A local average in the hard-core lattice gas on a two-dimensional net with coordination 5

The infinite net has sites A, B, C and D in each cell (x,y). The bonds are A–B, A–C, A–D, A–D(−1,0), A–D(0,−1), B–C, B–C(1,0), B–C(1,−1), B–D, C–D and their translates, where a bare letter means cell 0. Each site holds n = 0 or 1 particles. The Boltzmann weight has a factor (1 − nᵢnⱼ) for each bond and (2/3)^nᵢ for each site. Bound ⟨nᵢ⟩ on site B, averaged over the lattice's symmetries, in any periodic Gibbs state.

Bounds are rounded outwards (lower ones down, upper ones up), and the gaps between them come from the printed numbers.

Averaging over lattice symmetries keeps a state Gibbs. In a Gibbs state any finite set of free sites has Boltzmann probabilities given its boundary (the Dobrushin–Lanford–Ruelle equations), but the boundary's distribution is unknown. So any quantity's average lies between its least and greatest conditional mean, and terms that average to zero by symmetry may be added to it first. The tables give these conditional means, with one boundary state for each distinct row of means, and in each ⟨X⟩ is the wanted average. Boundary states that break an exclusion, or leave the free sites no allowed state, cannot occur and are left out.

Let site 0 = A be free, with the boundary 1 = B, 2 = C, 3 = D, 4 = D(−1,0), 5 = D(0,−1). Take X = n₀, Y = (n₁ + n₂ + n₃ + n₄ + n₅)/5, V = n₄ and W = n₅. By symmetry ⟨X⟩ = ⟨Y⟩, ⟨X⟩ = ⟨V⟩ and ⟨X⟩ = ⟨W⟩.
boundary | odds 0:1 | X | Y | V | W | X − (2/3)(X − Y) | X − (10/11)(X − Y) + (2/11)(X − V) + (2/11)(X − W)
00000 | 3:2 | 2/5 | 0 | 0 | 0 | 2/15 | 2/11
00001 | 1:0 | 0 | 1/5 | 0 | 1 | 2/15 | 0
00010 | 1:0 | 0 | 1/5 | 1 | 0 | 2/15 | 0
00011 | 1:0 | 0 | 2/5 | 1 | 1 | 0.267 | 0
00100 | 1:0 | 0 | 1/5 | 0 | 0 | 2/15 | 2/11
00101 | 1:0 | 0 | 2/5 | 0 | 1 | 0.267 | 2/11
00110 | 1:0 | 0 | 2/5 | 1 | 0 | 0.267 | 2/11
00111 | 1:0 | 0 | 3/5 | 1 | 1 | 0.400 | 2/11
X − (2/3)(X − Y) is least at 00000, 00001 and two other rows, so ⟨X⟩ ≥ 2/15. X − (10/11)(X − Y) + (2/11)(X − V) + (2/11)(X − W) is greatest at 00000, 00100 and three other rows, so ⟨X⟩ ≤ 2/11.

Using every such identity gives a linear program for the boundary states' probabilities. Each row below adds one set of free sites, which replaces any that it contains. Gaps are relative to |⟨nᵢ⟩|, which is 0.160 at the last row's midpoint.
region added | unknowns | ⟨nᵢ⟩ ≥ | ⟨nᵢ⟩ ≤ | gap | time
each single site | 16 | 0.133 | 0.182 | 31% | <0.01 s
A, B | 26 | 0.133 | 0.182 | 31% | <0.01 s
A, C | 45 | 0.140 | 0.182 | 26% | 0.01 s
A, D | 71 | 0.140 | 0.169 | 18% | 0.03 s
A, B, C | 96 | 0.146 | 0.169 | 14% | 0.01 s
B(−1,0), A, C | 168 | 0.149 | 0.163 | 8.8% | 0.06 s
B(−1,0), D(−1,0), A, C | 120 | 0.149 | 0.163 | 8.8% | 0.03 s
A, B, D, A(1,0), C(1,0) | 216 | 0.1542 | 0.1625 | 5.2% | 0.06 s
B(0,−1), D(0,−1), A(1,−1), C(1,−1), A, B | 381 | 0.1570 | 0.1625 | 3.4% | 0.2 s
A, B, D, A(1,0), C(1,0), A(0,1), B(0,1) | 864 | 0.1580 | 0.1625 | 2.8% | 0.8 s

In row 9, the range is [0.0000, 0.3226] from one region and its own symmetries alone, [0.1473, 0.1677] with identities between single sites and [0.1558, 0.1625] with some of those between pairs. The largest shifts, in total variation, that each neighbour alone can cause in a site's distribution sum to as much as 5×2/5 = 2.00, so Dobrushin's criterion does not apply. With the weight (2/3)^(nᵢ) changed to w^(nᵢ), row 9 gives [0.1232, 0.1255] at w = 1/3, [0.1436, 0.1475] at w = 1/2, [0.1650, 0.1715] at w = 4/5 and [0.1687, 0.1757] at w = 7/8.